The dipole moment μ_z of nitroethylene from energy bounds alone

Nitroethylene, C₂H₃NO₂, is the planar all-trans zigzag CH₂–CH(NO₂), numbered 1 to 2 in that order, with N3(O4, O5) on C2. Its chain bonds lie in the yz plane at ±30° to +y, with the even atoms towards +z, and all its angles are 120°, with the zigzag continued by the NO₂ on C2. It has C1–C2 = 1.33, C2–N3 = 1.45, N3–O4 = 1.23 and C–H = 1.09 Å. Ĥ is the Coulomb Hamiltonian of 6 π electrons (32 more are frozen) in 5 orbitals: π₁² π₂² π₃² of Hartree–Fock (RHF) in cc-pVDZ, and the 2 virtual π combinations closest to the STO-3G space. Its rounded integrals define a finite-basis problem, not the continuum one. Energies are in mEh, with totals counted from E(RHF) = −281.519 Eh. The Fock levels are π₁ −714 (53% on N3), π₂ −441 (53% on O5), π₃ −435 (46% on C2), π₄ 111 (31% on N3) and π₅ 276 (40% on C2). Percentages are uncertified weights of orbitals on atoms and, below, of vectors in excitations i → a of the RHF determinant (only the largest are listed).

ψ is the lowest of 50 ¹A′ states (in Cs), and A is the dipole moment μ_z, Σqz over all charges q, about the centre of nuclear charge (in D). Operators are projected on these states. Enclose ⟨A⟩ in ψ from the concavity of the lowest energy of Ĥ + λA, using a sharp floor under the second level and these trial states, found anew at each λ in fixed orbitals: Ritz vectors in the Hartree–Fock determinant's Krylov spaces. Bounds are rounded outwards. Widths are taken from the printed bounds; other table entries, intermediate steps and diagnostics use unrounded values.

As exceptions, the worked example's bounds on ⟨A⟩, its δ, each λ* and ratios quoted in the text come from the printed numbers. The Ritz bound U is rounded up, and Temple's L down.

Shell by shell, RHF gives 0.4281 (frozen electrons) + 2×0.6738 (π₁) + 2×0.6582 (π₂) − 2×0.6791 (π₃) ≈ 1.734. A's spectrum lies between A₋ = −12.2 and A₊ = 12.4. With ψ as a trial state, the lowest ¹A′ level of Ĥ + λ(A − 1.7) obeys E₀(λ) ≤ E₀(0) + λ(⟨A⟩ − 1.7). So ⟨A⟩ is enclosed by a Ritz bound U ≥ E₀(0) and Temple's L = E − σ²/(β − E) ≤ E₀(±λ), where E and σ are a trial state's mean energy and spread. β is the second level (at λ = 0, 39% π₂ → π₄) rounded down, and is proved by an untimed Cholesky factorization after lifting the lowest state. λ is in mEh per D.

Krylov 4 (4 functions) has U = −68.67. At λ = 5, L = −70.058 − 21.747²/(227 + 70.058) ≈ −71.66, so ⟨A⟩ ≥ 1.7 + (−71.66 + 68.67)/5 ≈ 1.1. At λ = −5, L = −69.480 − 20.320²/(232 + 69.480) ≈ −70.85, so ⟨A⟩ ≤ 1.7 + (−68.67 + 70.85)/5 ≈ 2.2.
λ | E | σ | β | L | ⟨A⟩
−20 | −84.59 | 27.3 | 214 | −87.09 | ≤ 2.7
−10 | −72.44 | 21.7 | 230 | −74.01 | ≤ 2.3
−5 | −69.48 | 20.3 | 232 | −70.85 | ≤ 2.2
−2 | −68.73 | 20.2 | 231 | −70.10 | ≤ 2.5
−1 | −68.66 | 20.2 | 231 | −70.03 | ≤ 3.1
0 | −68.67 | 20.4 | 231 | −70.06 | –
1 | −68.77 | 20.5 | 230 | −70.19 | ≥ 0.1
2 | −68.96 | 20.8 | 230 | −70.41 | ≥ 0.8
5 | −70.06 | 21.7 | 227 | −71.66 | ≥ 1.1
10 | −73.65 | 24.0 | 222 | −75.59 | ≥ 1.0
20 | −87.31 | 28.9 | 204 | −90.18 | ≥ 0.6

Summed over excited states, the uncertified curvature −E₀″(0) is χ = 2×2.28²/300 (39% π₂ → π₄) + 2×2.63²/376 (31% π₂ → π₅) + 2×1.81²/495 (44% π₃ → π₅) + 2×1.11²/586 (27% π₃ → π₅) + … ≈ 0.0909. If the uncertainty δ = U − L(0) = 1.39 and χ stayed constant, ±λ would give a width of 2δ/λ + χλ, which is least, 1.0, at λ* = √(2.78/0.0909) ≈ 5.5. Of the actual 1.1, rounding aside, about 44% comes from curvature, 36% from the errors of L and the rest from the error of U.

For each trial space, trying round λ in a range set by λ*, the excitation gap and A's spread, and with the width in units of 0.0987, the distance from RHF's 1.7338 to the uncertified true 1.6351:
trial | dimension | ms each | δ | λ* | best λ tried | lower | upper | width
RHF | 1 | <0.1 | 250 | 74 | ±20 | A₋ | A₊ | 250
Krylov 2 | 2 | 0.2 | 24 | 23 | ±20 | −1.0 | 4.4 | 55
Krylov 4 | 4 | 0.4 | 1.4 | 5.5 | ±5 | 1.1 | 2.2 | 11
Krylov 6 | 6 | 0.5 | 0.096 | 1.5 | ±2 | 1.49 | 1.78 | 2.9
Krylov 8 | 8 | 0.6 | 0.0044 | 0.31 | ±0.2 | 1.603 | 1.667 | 0.65

From Krylov 4 to Krylov 8, δ shrinks 320-fold and the width 17-fold. The RHF value, 1.7338, is first excluded by Krylov 8, and that proves that correlation in this space lowers ⟨A⟩ by 0.066 to 0.131 D. ⟨A⟩ is positive, as Krylov 4 is the first to prove. Of the uncertified shift, −0.0987, changes of occupation (chiefly π₁ −0.023, π₂ −0.084, π₃ −0.072, π₄ +0.116 and π₅ +0.063) supply −0.0514. The other −0.0473 is off-diagonal, A_pq times the density matrix, with its largest terms from π₂–π₄ (2×2.54×0.0238 ≈ 0.12), π₃–π₄ (2×0.609×(−0.0772) ≈ −0.094) and π₁–π₄ (2×0.727×(−0.0613) ≈ −0.089).

Varying C2–N3, with new orbitals but λ kept near its best value above, Krylov 8 gives:
C2–N3 | RHF value | β − U | δ | λ | lower | upper
1.30 Å | 1.642 | 268 | 0.010 | ±0.5 | 1.512 | 1.601
1.45 Å | 1.734 | 300 | 0.0044 | ±0.2 | 1.603 | 1.667
1.60 Å | 1.86 | 323 | 0.0019 | ±0.2 | 1.748 | 1.785
1.70 Å | 1.958 | 333 | 0.0010 | ±0.2 | 1.855 | 1.884

So ⟨A⟩ rises at each step from 1.30 Å to 1.70 Å.